Binary alloy on the pyrochlore lattice, with V₁, V₂, V₃′ and V₄

The infinite pyrochlore lattice has sites (0,0,0), (1,1,0), (1,0,1), (0,1,1), repeated with periods (2,2,0), (2,0,2) and (0,2,2), with metric R² = x² + y² + z². Each site has an occupation n = 0 or 1, and H = Σ V nᵢnⱼ, counting each pair once, with couplings labelled by symmetry class. A solute atom has n = 1, and a host atom n = 0.

class | R² | example | pairs per site
1 | 2 | (0,0,0) to (1,1,0) | 3
2 | 6 | (0,0,0) to (2,−1,1) | 6
3′ | 8 | (0,0,0) to (2,2,0), a site at its midpoint | 3
4 | 10 | (0,0,0) to (−3,1,0) | 6

Bound the least energy per site E₀ at each concentration θ from 0 to 1/2, for (V₁, V₂, V₃′, V₄) = (6, 5, −3, 4), (10, −3, 1, 2) and (−3, 1, −1, 1).

With spatial averages θ = ⟨n⟩ and P = ⟨nᵢnⱼ⟩, the energy per site is E = 3V₁P₁ + 6V₂P₂ + 3V₃′P₃′ + 6V₄P₄. An inequality that holds in every state of a small cluster can be averaged over all the cluster's symmetry images. That makes it a linear constraint on these moments in any configuration, periodic or not. Below, a, b, c, … are the values on a cluster's sites, in order, and brackets give the classes of their pairs. Coexisting domains of two structures attain the chord between their points (θ, E). Kanamori's method proves a chord to be E₀ by writing E minus the chord as a sum of nonnegative terms.

For (6, 5, −3, 4), E = 18P₁ + 30P₂ − 9P₃′ + 24P₄. A search of periodic cells suggests these structures, with moments (θ, P₁, P₂, P₃′, P₄):
I: the pure host; (0, 0, 0, 0, 0); E = 0
II: solute atoms only where x + y − z ≡ 2 mod 4 (4-site cell, space group R-3m); (1/4, 0, 0, 1/4, 0); E = −9/4
III: solute atoms only where z ≡ 0 mod 2 (4-site cell, space group Imma); (1/2, 1/6, 1/6, 1/2, 1/6); E = 15/2

On the pair a (0,0,0), b (2,2,0) [in class 3′], L₁ = ⟨b(1−a)⟩ = θ − P₃′ ≥ 0.
Chord I–II is exact, as E + 9θ = 9L₁ + 18P₁ + 30P₂ + 24P₄ ≥ 0.
On the triangle a (3,0,−1), b (0,0,0), c (2,2,0) [ac in class 2; bc in 3′; ab in 4], the integer N = a−b+c has ⟨N⟩ = θ and ⟨N²⟩ = 3θ + 2P₂ − 2P₃′ − 2P₄, so N(N−1) ≥ 0 gives L₂ = θ + P₂ − P₃′ − P₄ ≥ 0.
On the tetrahedron a (2,1,−1), b (3,−1,0), c (0,0,0), d (1,0,1) [cd in 1; ab, ac, ad, bd in 2; bc in 4], N = a+b+c+d has ⟨N⟩ = 4θ and ⟨N²⟩ = 4θ + 2P₁ + 8P₂ + 2P₄, so (N−1)(N−2) ≥ 0 gives L₃ = 1 − 4θ + P₁ + 4P₂ + P₄ ≥ 0.
On the tetrahedron a (0,0,0), b (−3,1,0), c (−3,0,1), d (0,1,1) [ad, bc in 1; ab, ac, bd, cd in 4], N = a+b+c+d has ⟨N⟩ = 4θ and ⟨N²⟩ = 4θ + 4P₁ + 8P₄, so (N−1)(N−2) ≥ 0 gives L₄ = 1 − 4θ + 2P₁ + 4P₄ ≥ 0.
Chord II–III is exact, as E − (39θ − 12) = 3L₁ + 6L₂ + 6L₃ + 6L₄ ≥ 0.

The formation energies E − 63θ are −18 (II) and −24 (III). A linear program at fixed θ also bounds E₀, starting from the range that the one-site moment leaves each term alone (Fréchet's inequalities). The table gives its bound at the θ of II and III as larger clusters are admitted, and the worst gap there, relative to the 33/4 by which III beats a random arrangement with the same θ, which has E = 63/4.

θ | 1/4 | 1/2 | gap
each term alone (Fréchet) | −9/4 | −9/2 | 145%
plus L on ≤ 3 sites | −9/4 | −9/2 | 145%
plus L on ≤ 4 sites | −9/4 | 15/2 | 0

For (10, −3, 1, 2), E = 30P₁ − 18P₂ + 3P₃′ + 12P₄. The candidates are:
I: θ = 0, E = 0
IV: solute atoms only at (0,0,0), (2,3,1), (3,1,2), (1,2,3), with periods (4,0,0), (0,4,0), (0,0,4) (16-site cell, space group P4₁32); (1/4, 0, 1/8, 0, 0); E = −9/4
V: solute atoms only where 2x + y ≡ 0, 1 mod 4 (8-site cell, space group P4₃22); (1/2, 1/6, 1/3, 1/6, 1/6); E = 3/2

On (2,1,−1), (3,−1,0), (0,0,0) [ab, ac in 2; bc in 4], (b+c−a)(b+c−a−1) ≥ 0 gives L₅ = θ − 2P₂ + P₄ ≥ 0.
Chord I–IV is exact, as E + 9θ = 9L₅ + 30P₁ + 3P₃′ + 3P₄ ≥ 0.
On the regular tetrahedron a (0,0,0), b (1,1,0), c (1,0,1), d (0,1,1) [all pairs in class 1], N = a+b+c+d has ⟨N⟩ = 4θ and ⟨N²⟩ = 4θ + 12P₁, so (N−1)(N−2) ≥ 0 gives L₆ = 1 − 4θ + 6P₁ ≥ 0.
On a (2,1,−1), b (0,0,0), c (1,1,0), d (3,2,1), e (0,2,2) [ac, bc in 1; ab, ad, cd, ce in 2; be in 3′; de in 4; ae, bd in a further class 5, with R² = 14], N = b+d+e−a−c has ⟨N⟩ = θ and ⟨N²⟩ = 5θ − 8P₂ + 2P₃′ + 2P₄, so N(N−1) ≥ 0 gives L₇ = 2θ − 4P₂ + P₃′ + P₄ ≥ 0.
Chord IV–V is exact, as E − (15θ − 6) = (3/2)L₄ + 3L₅ + (9/2)L₆ + 3L₇ ≥ 0.
The formation energies E − 27θ are −9 (IV) and −12 (V). At θ = 1/2 the linear program's bound, with Fréchet's inequalities always kept, drops from 3/2 to 1/2 without L₄, 1 without L₅, −3 without L₆ and 1 without L₇. No other single L matters there.

For (−3, 1, −1, 1), E = −9P₁ + 6P₂ − 3P₃′ + 6P₄. The candidates are:
I: θ = 0, E = 0
VI: solute atoms only where x + y − z ≡ 0 mod 8 (8-site cell, space group R-3m); (3/8, 1/4, 1/8, 1/4, 0); E = −9/4
VII: host atoms only where x + y − z ≡ 0 mod 8 (8-site cell, space group R-3m); (5/8, 1/2, 3/8, 1/2, 1/4); E = −9/4

On (−1,−1,0), (0,0,0), (1,0,1) [ab, bc in 1; ac in 2], (a−b+c)(a−b+c−1) ≥ 0 gives L₈ = θ − 2P₁ + P₂ ≥ 0.
On (3,−1,0), (0,0,0), (1,0,1) [bc in 1; ac in 2; ab in 4], (a+b−c)(a+b−c−1) ≥ 0 gives L₉ = θ − P₁ − P₂ + P₄ ≥ 0.
On a (3,−1,0), b (0,0,0), c (1,1,0), d (2,2,0), e (2,−1,1), f (1,0,1), g (0,1,1), k (1,−1,2), l (2,0,2) [ae, bc, bf, bg, cd, cf, cg, ef, ek, el, fg, fk, fl, kl in 1; af, al, be, bk, ce, cl, df, dg, gk, gl in 2; ac, dl in a further class 3, with R² = 8; ak, bd, bl, ck, eg in 3′; ab, ad, de in 4; ag, dk in 5], N = a−b−c+d−e+f+g−k+l has ⟨N⟩ = θ and ⟨N²⟩ = 9θ − 12P₁ + 12P₂ − 6P₃′ − 2P₄, so N(N−1) ≥ 0 gives L₁₀ = 4θ − 6P₁ + 6P₂ − 3P₃′ − P₄ ≥ 0.
Chord I–VI is exact, as E + 6θ = L₈ + L₉ + L₁₀ + 6P₄ ≥ 0.
On the tetrahedron a (0,1,1), b (0,0,0), c (3,−1,0), d (3,2,1) [ab in 1; bc, cd, da in 4], one of a = b, b ≠ c, c ≠ d, d ≠ a must fail. Their failure rates obey (2θ − 2P₁) + 3(1 − 2θ + 2P₄) ≥ 1, or L₁₁ = 1 − 2θ − P₁ + 3P₄ ≥ 0.
Chord VI–VII is exact, as E + 9/4 = (1/4)L₈ + (1/4)L₉ + L₁₀ + (9/4)L₁₁ ≥ 0.
At θ = 3/8 the linear program's bound drops from −9/4 to −285/124 without L₈, −25/11 without L₉ and −21/8 without L₁₀. No other single L matters there.

The searches whose results were kept took 0.05 s, with candidate clusters and inequalities already listed.